A two-electron GaAs quantum dot in a magnetic field

Two electrons move in a continuous plane with ħω₀ = 1 meV of parabolic confinement and a perpendicular field of 0.2 T. GaAs is modelled by one band with m* = 0.067, dielectric constant 12.4 and |g*| = 0.44, taking 1 hartree = 27211.4 meV and μ_B = 0.057884 meV/T as exact. Is the ground state a singlet or a triplet?

Bounds on ε, on energies and on the fields at which levels change order are rounded outwards (lower ones down, upper ones up). Percentages come from the printed bounds.

In meV, ½ħω_c = 0.057884 × 0.2/0.067 = 0.17279, ħω = √(1² + 0.17279²) = 1.0148, and the effective hartree is 27211.4 × 0.067/12.4² = 11.857. So the relative motion is p² + r²/4 + λ/r with λ = √(11.857/1.0148) = 3.4182. If λ/r raises its lowest level of angular momentum m by ε, the energy is 1.0148(2 + m + ε) − 0.17279m, less 0.44 × 0.057884 × 0.2 = 0.005094 for the triplets of odd m. Only m ≥ 0 can win.

In the free state, Bazley gives ε ≥ min(λ/⟨r⟩, 2), and first order ε ≤ λ⟨r⟩/(2m + 1). The tangent 1/r ≥ 3/2a − r²/2a³ leaves an oscillator.
m | ⟨r⟩ | Bazley | a | tangent | first order
0 | √(π/2) | 2.000 | 2.1 | 2.4416 + 1(√0.2618 − 1), so 1.953 | 4.285
1 | (3/2)√(π/2) | 1.818 | 2.4 | 2.1364 + 2(√0.5055 − 1), so 1.558 | 2.143
2 | (15/8)√(π/2) | 1.454 | 2.7 | 1.8990 + 3(√0.6527 − 1), so 1.322 | 1.607

Now let f be that state times n powers of r. Rayleigh–Ritz gives upper bounds, and the inner projection λ/r ≥ λ|g⟩⟨g|r|g⟩⁻¹⟨g|, on the functions g = (free Hamiltonian − energy)f, gives lower ones.
m | at λ = 0 | simple bounds | n = 8
0 | 2.030 | [4.059, 6.379] | [4.61351, 4.61352]
1 | 2.867 | [4.711, 5.042] | [4.74186, 4.74187]
2 | 3.714 | [5.189, 5.345] | [5.22857, 5.22858]
The tangent at a = 3 puts m = 3 above 5.733 even with the Zeeman term, and rises by about 0.70 for each further m. So the ground state is the m = 0 singlet, with the m = 1 triplet 0.12834 to 0.12836 meV higher. Of the listed m, the simple bounds would leave m = 0 and 1 open.

The first five m have these energies at other fields, where a higher m may lie lower.
B (T) | ħω | λ | m = 0 | m = 1 | m = 2 | m = 3 | m = 4
0 | √(1 + 0²) = 1.000 | 3.443 | [4.559, 4.560] | [4.859, 4.860] | [5.503, 5.504] | [6.288, 6.289] | [7.143, 7.144]
0.05 | √(1 + 0.04320²) = 1.001 | 3.442 | [4.562, 4.563] | [4.819, 4.820] | [5.421, 5.422] | [6.162, 6.163] | [6.976, 6.977]
0.1 | √(1 + 0.08639²) = 1.004 | 3.437 | [4.573, 4.574] | [4.786, 4.787] | [5.348, 5.349] | [6.047, 6.048] | [6.822, 6.823]
0.3 | √(1 + 0.2592²) = 1.033 | 3.388 | [4.679, 4.680] | [4.726, 4.727] | [5.143, 5.144] | [5.690, 5.691] | [6.324, 6.325]
0.4 | √(1 + 0.3456²) = 1.058 | 3.348 | [4.770, 4.771] | [4.737, 4.738] | [5.089, 5.090] | [5.570, 5.571] | [6.142, 6.143]
0.6 | √(1 + 0.51836²) = 1.1264 | 3.244 | [5.015, 5.016] | [4.833, 4.834] | [5.070, 5.071] | [5.432, 5.433] | [5.900, 5.901]

These selected pairs of levels provably change order:
m | n | between (T) | width/upper end | time
0 and 1 | 2 | 0.23 and 0.97 | 76% | 0.30 s
0 and 1 | 3 | 0.3581 and 0.3600 | 0.53% | 0.28 s
0 and 1 | 4 | 0.35887 and 0.35889 | 0.0056% | 0.24 s
1 and 3 | 8 | 1.33083 and 1.33084 | 0.00075% | 0.26 s
1 and 2 | 8 | 1.14076 and 1.14077 | 0.00088% | 0.23 s